Pairing the squares of a quadratic Hamiltonian

A particle in the plane has coordinates x, y and momenta p, q, with [x, p] = [y, q] = i. Find the lowest energy E₀ of H = (−y + p + q)² + (x + y + q)² + (x − y + q)² + (2x + 2y)².

E₀ is rounded down, and the product state's energy is rounded up. Percentages come from the rounded numbers as printed.

Number the squared operators in order, with [Lⱼ, Lₖ] = icⱼₖ. Then Lⱼ² + Lₖ² ≥ |cⱼₖ|, the difference being (Lⱼ ± iLₖ)†(Lⱼ ± iLₖ). The pairings give
  c₁₂ = −1 − 1 − 1 = −3 and c₃₄ = −2: H ≥ 5
  c₁₃ = −1 − 1 + 1 = −1 and c₄₂ = 2: H ≥ 3
  c₁₄ = −2 − 2 = −4 and c₂₃ = 1 + 1 = 2: H ≥ 6

Rotating L₂, L₃ and L₄ keeps H, and turns the first pairing's bound into n·(e ± b) for any unit vector n, where e and b are the two columns above. A rotation of all four makes two pairs that commute with each other, so the best n is sharp. Here e + b = (−5, 1, −2) and e − b = (−1, −3, −6), with squared lengths 30 and 46. So E₀ = √46 > 6.782.

With symmetrized products, H = 6x² + 8xy + 4xq + 7y² − 2yp − 2yq + p² + 2pq + 3q². The best centred product state has √(6·1) + √(7·3 − 1²) = 2√5 + √6 < 6.922, which is 2.1% too high, while the best plain pairing, 6, is 12% too low.